Temple and Lehmann bounds for a sum of two powers in two dimensions, |m| = 1

In the continuum in two dimensions, H = −∇² + V(r) (ħ = 1, mass ½), with V(r) = r^(2/3) − 1/r^(2/3). Bound the lowest level E with |m| = 1, using N-term polynomials in r times r^(3/2) e^(−0.9r) or in r² times r^(3/2) e^(−0.2r²) as reduced radial functions. Errors are relative to the kinetic energy.

Bounds are rounded outwards (lower ones down, upper ones up), and Temple's parameter ρ is rounded down. Errors and the gap come from the printed numbers.

Temple's bound, E ≥ ⟨H⟩ − σ²/(ρ − ⟨H⟩) with σ² = ⟨H²⟩ − ⟨H⟩², follows from (H − E)(H − ρ) ≥ 0. It needs a ρ above ⟨H⟩ and no higher than the rest of this sector's spectrum. Interval arithmetic shows V + 0.75/r² ≥ 3.5046 + 0.0186/sinh²(0.25r) − 3.2424 sech²(0.25r). That Pöschl–Teller potential, a constant plus α²s(s − 1)/sinh²(αr) − α²b(b + 1) sech²(αr) with α = 0.25, s = 1.24 and b = 6.72, adds −α²(b − s − 2n)² to that constant for n nodes. It therefore has its second level at 3.5046 − (0.25·3.48)² ≈ 2.748, so take ρ = 2.74. For reference, node counting gives 1.73024803 < E < 1.73024804, with a kinetic energy near 0.767. The tables give the N-term Ritz upper bound, that state's variance and Temple bound, and Lehmann's lower bound. Brackets give errors from the middle of the node count's interval.

For u = r^(3/2) e^(−0.9r), Hu/u = 2.7/r − 1/r^(2/3) − 0.81 + r^(2/3). ⟨1/r⟩ = 3/5 = 0.6, ⟨1/r^(2/3)⟩ ≈ 0.6851528 and ⟨r^(2/3)⟩ ≈ 1.656995, so ⟨H⟩ ≈ 1.781842. The square is 7.29/r² − 5.4/r^(5/3) + 1/r^(4/3) − 4.374/r + 1.62/r^(2/3) + 5.4/r^(1/3) − 1.3439 − 1.62r^(2/3) + r^(4/3), so ⟨H²⟩ ≈ 3.93660 − 2.85415 + 0.54907 − 2.62440 + 1.10995 + 4.39254 − 1.34390 − 2.68433 + 3.05452 ≈ 3.53590 and σ² ≈ 0.36094. Temple subtracts 0.36094/0.95816 ≈ 0.3767.
With u normalized and ru added, the matrices of 1, H and H² are S ≈ [[1, 2.22222], [2.22222, 6.17284]], H ≈ [[1.78184, 3.92711], [3.92711, 12.4696]] and G ≈ [[3.5359, 6.65811], [6.65811, 27.2276]]. From the unrounded entries, Ritz's equation is λ² − 4.87203λ + 5.50536 ≈ 0. Lehmann's bound, the best Temple bound in the span, is the root below ρ of det(G − ρH − λ(H − ρS)), here λ² − 12.2901λ + 18.0238 ≈ 0.
N | Ritz | its σ² | its Temple bound | Lehmann
1 | 1.782 (6.7%) | 0.361 | 1.405 (42%) | 1.405 (42%)
2 | 1.782 (6.7%) | 0.3193 | 1.448 (37%) | 1.702 (3.7%)
3 | 1.7386 (1.1%) | 0.0297 | 1.708 (2.9%) | 1.7272 (0.40%)
4 | 1.73079 (0.071%) | 0.00825 | 1.7226 (1.0%) | 1.7282 (0.27%)
6 | 1.73040 (0.020%) | 0.00147 | 1.7289 (0.18%) | 1.72985 (0.052%)
8 | 1.7302524 (0.00057%) | 0.000252 | 1.73000 (0.032%) | 1.730173 (0.0098%)
At N = 8 (0.1 s), the Ritz state's innermost 1% of probability carries 90% of σ², and its outermost 1% carries 1%. The node count's ρ = 2.81 would take Lehmann's bound to 1.7302395 (0.0011%).

For u = r^(3/2) e^(−0.2r²), Hu/u = −1/r^(2/3) + 1.6 + r^(2/3) − 0.16r². ⟨1/r^(2/3)⟩ ≈ 0.6651484, ⟨r^(2/3)⟩ ≈ 1.615946 and ⟨r²⟩ = 5, so ⟨H⟩ ≈ 1.750798. The square is 1/r^(4/3) − 3.2/r^(2/3) + 0.56 + 3.2r^(2/3) + 1.32r^(4/3) − 0.512r² − 0.32r^(8/3) + 0.0256r⁴, so ⟨H²⟩ ≈ 0.484784 − 2.128475 + 0.560000 + 5.171028 + 3.658316 − 2.560000 − 3.016433 + 0.960000 ≈ 3.12922 and σ² ≈ 0.06393. Temple subtracts 0.06393/0.9892 ≈ 0.06463.
Adding r²u gives S ≈ [[1, 5], [5, 37.5]], H ≈ [[1.7508, 8.6549], [8.6549, 80.0766]] and G ≈ [[3.12922, 15.2049], [15.2049, 187.685]]. From the unrounded entries, Ritz's equation is λ² − 4.73460λ + 5.22325 ≈ 0. Lehmann's is λ² − 5.50908λ + 6.44608 ≈ 0.
N | Ritz | its σ² | its Temple bound | Lehmann
1 | 1.751 (2.7%) | 0.0639 | 1.686 (5.8%) | 1.686 (5.8%)
2 | 1.7502 (2.6%) | 0.0636 | 1.685 (5.9%) | 1.686 (5.8%)
3 | 1.7333 (0.40%) | 0.0231 | 1.710 (2.6%) | 1.714 (2.1%)
4 | 1.7328 (0.33%) | 0.0203 | 1.712 (2.4%) | 1.714 (2.1%)
6 | 1.73105 (0.10%) | 0.0107 | 1.7204 (1.3%) | 1.7216 (1.1%)
8 | 1.73062 (0.048%) | 0.00691 | 1.7237 (0.85%) | 1.7244 (0.76%)
At N = 8 (0.1 s), the Ritz state's innermost 1% of probability carries 66% of σ², and its outermost 1% carries 4%.

With ρ = 2.74, the tables give at best 1.730173 ≤ E ≤ 1.7302524, a gap of 0.010%.